Solvable potentials from below for a quartic single well

(a) A particle on the line has H = −d²/dx² + V with V = 2x⁴ − 2x² + 2x (ħ²/2m = 1). E₀ < E₁ < … are its levels. Bound the first levels from below, each by its own solvable potential, and enclose the spacing E₁ − E₀.
(b) As in (a), with V = 2x⁴ − 2x² + 9x.

Bounds are rounded outwards (lower ones down, upper ones up). Percentages and bounds on E₁ − E₀ come from the rounded numbers as printed.

(a) By the min–max principle, V ≥ V₀ + C everywhere puts each level at least C above the matching level of V₀. The best V₀ can differ for each n.

Level n = 0. The harmonic potential V₀ = x² + 2x has levels eₙ = (2n + 1) − 1. Since
  V − V₀ + 9/8 = 2x⁴ − 3x² + 9/8 = 2(x² − 3/4)² ≥ 0
min–max gives E₀ ≥ −9/8.

Level n = 1. The harmonic potential V₀ = 25x²/9 + 50x/27 has levels eₙ = (5/3)(2n + 1) − 25/81. Since
  V − V₀ + 19/6 = 2x⁴ − 43x²/9 + 4x/27 + 19/6 = 2(x² − 5/4)² + (2/9)(x + 1/3)² + 11/648 ≥ 0
min–max gives E₁ ≥ 380/81 − 19/6 = 247/162.

Level n = 2. The harmonic potential V₀ = 4x² + 2x has levels eₙ = 2(2n + 1) − 1/4. Since
  V − V₀ + 9/2 = 2x⁴ − 6x² + 9/2 = 2(x² − 3/2)² ≥ 0
min–max gives E₂ ≥ 39/4 − 9/2 = 21/4.

Upper bounds. The eigenvalues of H on any two-dimensional subspace, its Ritz values, lie above E₀ and E₁ in turn. Take φ = e^(−(x + 1/4)²) and the orthogonal χ = (x + 1/4)φ. Matrix elements are taken as (g, Hh) = ∫(g′h′ + Vgh). Averaging over the normalized φ², x is Gaussian with mean −1/4 and variance 1/4, so ⟨x⟩ = −1/4, ⟨x²⟩ = 5/16, ⟨x³⟩ = −13/64, ⟨x⁴⟩ = 73/256, ⟨x⁵⟩ = −281/1024 and ⟨x⁶⟩ = 1741/4096. Then
  (φ, Hφ) = ⟨2x⁴ + 2x² + 4x + 1/4⟩ = 73/128 + 5/8 − 1 + 1/4 = 57/128
  (φ, Hχ) = ⟨2x⁵ + x⁴/2 + 2x³ + 9x²/2 − 3x/4 − 7/16⟩ = −281/512 + 73/512 − 13/32 + 45/32 + 3/16 − 7/16 = 11/32
  (χ, Hχ) = ⟨2x⁶ + x⁵ + 17x⁴/8 + 5x³ − 13x²/8 − 13x/8 + 49/64⟩ = 1741/2048 − 281/1024 + 1241/2048 − 65/64 − 65/128 + 13/32 + 49/64 = 425/512
  ‖χ‖² = ⟨x² + x/2 + 1/16⟩ = 5/16 − 1/8 + 1/16 = 1/4
The Ritz values solve (E − 57/128)(E − 425/128) = 121/256, so E₀ ≤ 241/128 − √((23/16)² + 121/256) < 0.3 and E₁ ≤ 241/128 + √((23/16)² + 121/256) < 3.5.

So −1.2 ≤ E₀ ≤ 0.3 and 1.5 ≤ E₁ ≤ 3.5, which gives 1.2 ≤ E₁ − E₀ ≤ 4.7. Numerically (not certified) the levels are 0.13, 3.30 and 7.28, so the lower bounds −1.2, 1.5 and 5.2 miss by 42%, 57% and 66% of the first spacing.

(b) Level n = 0. The harmonic potential V₀ = 4x² + 8x has levels eₙ = 2(2n + 1) − 4. Since
  V − V₀ + 23/4 = 2x⁴ − 6x² + x + 23/4 = 2(x² − 8/5)² + (2/5)(x + 5/4)² + 1/200 ≥ 0
min–max gives E₀ ≥ −2 − 23/4 = −31/4.

Level n = 1. With the same comparison to V₀ = 4x² + 8x, min–max gives E₁ ≥ 2 − 23/4 = −15/4.

Level n = 2. The harmonic potential V₀ = 81x²/16 + 243x/32 has levels eₙ = (9/4)(2n + 1) − 729/256. Since
  V − V₀ + 49/6 = 2x⁴ − 113x²/16 + 45x/32 + 49/6 = 2(x² − 15/8)² + (7/16)(x + 45/28)² + 29/5376 ≥ 0
min–max gives E₂ ≥ 2151/256 − 49/6 = 181/768.

Upper bounds. Take φ = e^(−3(x + 5/6)²/2) and the orthogonal χ = (x + 5/6)φ. Averaging over the normalized φ², x is Gaussian with mean −5/6 and variance 1/6, so ⟨x⟩ = −5/6, ⟨x²⟩ = 31/36, ⟨x³⟩ = −215/216, ⟨x⁴⟩ = 1633/1296, ⟨x⁵⟩ = −13325/7776 and ⟨x⁶⟩ = 115615/46656. Then
  (φ, Hφ) = ⟨2x⁴ + 7x² + 24x + 25/4⟩ = 1633/648 + 217/36 − 20 + 25/4 = −3371/648
  (φ, Hχ) = ⟨2x⁵ + 5x⁴/3 + 7x³ + 179x²/6 + 93x/4 + 65/24⟩ = −13325/3888 + 8165/3888 − 1505/216 + 5549/216 − 155/8 + 65/24 = 59/81
  (χ, Hχ) = ⟨2x⁶ + 10x⁵/3 + 151x⁴/18 + 107x³/3 + 406x²/9 + 205x/12 + 169/144⟩ = 115615/23328 − 66625/11664 + 246583/23328 − 23005/648 + 6293/162 − 1025/72 + 169/144 = 373/3888
  ‖χ‖² = ⟨x² + 5x/3 + 25/36⟩ = 31/36 − 25/18 + 25/36 = 1/6
The Ritz values solve (E + 3371/648)(E − 373/648) = 6962/2187, so E₀ ≤ −1499/648 − √((26/9)² + 6962/2187) < −5.7 and E₁ ≤ −1499/648 + √((26/9)² + 6962/2187) < 1.1.

So −7.8 ≤ E₀ ≤ −5.7 and −3.8 ≤ E₁ ≤ 1.1, which gives 1.9 ≤ E₁ − E₀ ≤ 8.9. Numerically (not certified) the levels are −5.81, 0.79 and 6.23, so the lower bounds −7.8, −3.8 and 0.2 miss by 30%, 70% and 91% of the first spacing.